Casimir bounds for V₁₃ as a 13-site fragment of the body-centred cubic lattice

All 13 sites are V⁴⁺ (s = 1/2). H = Σ J Sᵢ·Sⱼ over 18 bonds (model values, cm⁻¹):
J = 100 on 1–2, 4–9, 5–9, 6–9, 7–11, 9–12, 9–13
J = 60 on 2–3, 3–4, 3–5, 3–6, 4–8, 4–10, 6–10, 8–11, 8–12, 8–13, 10–13
Bound E₀, the lowest of its 8192 energies, by splitting H into solvable pieces.

Bounds are rounded outwards (lower ones down, upper ones up). Gaps, the slack and its shares come from the printed numbers.

If H is a sum of pieces, E₀ is at least the sum of their lowest eigenvalues. S(A) sums the spins on the sites A, so S(A)² = Σ s(s+1) + 2Σ Sᵢ·Sⱼ. Two such spins of sizes a and b, coupled to c (written a ⊗ b → c), have S(A)·S(B) = [c(c+1) − a(a+1) − b(b+1)]/2. Images are under (1 7)(2 11)(3 8)(5 12)(6 13).

Minimizing each bond, E₀ ≥ −7×100×(1/2)×(1/2 + 1) − 11×60×(1/2)×(1/2 + 1) = −1020. That would need S₉·S(4,5,6,12,13) = −5×0.75 = −3.75, below its minimum −1.75.

A star is a site with some of its neighbours. A linear program shares the couplings among stars:
  100 S₉·S(4,5,6,12,13) ≥ −100×(1/2)×(5/2 + 1) = −175
  60 S₃·S(2,4,5,6) ≥ −60×(1/2)×(2 + 1) = −90; likewise S₈·S(4,11,12,13)
  60 S₁₀·S(4,6,13) ≥ −60×(1/2)×(3/2 + 1) = −75
  100 S₁·S₂ ≥ −100×(1/2)×(1/2 + 1) = −75; likewise S₇·S₁₁
So E₀ ≥ −175 − 2×90 − 75 − 2×75 = −580. Bicliques such as S(3,9)·S(4,5,6) gain nothing.

Any state's mean energy bounds E₀ from above. A collinear state with 2, 4, 5, 6, 11, 12, 13 down satisfies every bond and gives −7×25 − 11×15 = −340. In a coupled state Sᵢ acts as gᵢS(A) (projection theorem), with g = 1 at first. Joining A to B adds the energy K times the product S(A)·S(B), where K = Σ J gᵢgⱼ over the bonds between them:
  Align S(4,5,6) to 3/2: g = 1/3.
  Align S(8,9) to 1: g = 1/2.
  S₇ with S₁₁, 1/2 ⊗ 1/2 → 0: product (0 − 0.75 − 0.75)/2 = −0.75, K = 100, energy −75.
  S₁ with S₂, 1/2 ⊗ 1/2 → 0: product (0 − 0.75 − 0.75)/2 = −0.75, K = 100, energy −75.
  S₃ with S(4,5,6), 1/2 ⊗ 3/2 → 1: product (2 − 0.75 − 3.75)/2 = −1.25, K = 3×60×(1/3) = 60, energy −75; g scales by (0.75 − 1.25)/2 = −1/4 and 5/4.
  S(3,4,5,6) with S₁₃, 1 ⊗ 1/2 → 3/2: product (3.75 − 2 − 0.75)/2 = 0.5, K = 0, energy 0; g scales by (2 + 0.5)/3.75 = 2/3 and 1/3.
  S(3,4,5,6,13) with S₁₀, 3/2 ⊗ 1/2 → 1: product (2 − 3.75 − 0.75)/2 = −1.25, K = 2×60×(5/18) + 60×(1/3) = 160/3, energy −200/3; g scales by (3.75 − 1.25)/2 = 5/4 and −1/4.
  S(3,4,5,6,10,13) with S₁₂, 1 ⊗ 1/2 → 3/2: product (3.75 − 2 − 0.75)/2 = 0.5, K = 0, energy 0; g scales by (2 + 0.5)/3.75 = 2/3 and 1/3.
  S(3,4,5,6,10,12,13) with S(8,9), 3/2 ⊗ 1 → 1/2: product (0.75 − 3.75 − 2)/2 = −2.5, K = 60×(25/108)×(1/2) + 3×100×(25/108)×(1/2) + 60×(1/3)×(1/2) + 100×(1/3)×(1/2) + 60×(5/18)×(1/2) + 100×(5/18)×(1/2) = 815/9, energy −4075/18.
So E₀ ≤ −3×75 − 200/3 − 4075/18 = −9325/18, with S = 1/2 carried by S(3,4,5,6,8,9,10,12,13).

method | certified E₀ | relative gap to −542.89
18 bonds | ≥ −1020.00 | 88%
+ 75 stars | ≥ −580.00 | 6.8%
+ 16 bicliques | ≥ −580.00 | 6.8%
+ mixtures of S(A)², S(B)², S(A)·S(B) on pairs, ≤ 6 connected sites, stars or bicliques (0.4 s) | ≥ −580.00 | 6.8%
SDP, ⟨O†O⟩ ≥ 0 for O linear in the spins (43 moments, <0.1 s) | ≥ −1020.01 | 88%
SDP, O quadratic (1138 moments, 1 s) | ≥ −544.44 | 0.29%
collinear | ≤ −340.00 | 37%
coupled | ≤ −518.05 | 4.6%
diagonalization (blocks ≤ 572, 0.2 s) | −542.90 to −542.89 | 0

Uncertified ⟨Sᵢ·Sⱼ⟩, averaged over images, in the ground state (coupled state in brackets): −0.721 (−0.750) on 1–2, −0.152 (0.000) on 2–3, −0.337 (−0.353) on 3–4, −0.447 (−0.417) on 3–5, −0.377 (−0.382) on 3–6, −0.332 (−0.289) on 4–9, −0.376 (−0.347) on 4–10, −0.347 (−0.353) on 5–9, −0.337 (−0.318) on 6–9, −0.405 (−0.382) on 6–10. The last split's slack, −542.89 + 580 = 37.11, divides among its pieces by how far their means in that state (from unrounded correlations) exceed their minima:
piece | mean | minimum | share with images
60 S₃·S(2,4,5,6) | −78.76 | −90 | 61%
100 S₁·S₂ | −72.1 | −75 | 16%
100 S₉·S(4,5,6,12,13) | −169.9 | −175 | 14%
60 S₁₀·S(4,6,13) | −71.2 | −75 | 10%
Rounding makes the shares total 101%.

Diagonalization finds S = 1/2 for the ground state. It puts other total spins, led by 3/2, above −484.94, so at least 57.95 cm⁻¹ higher.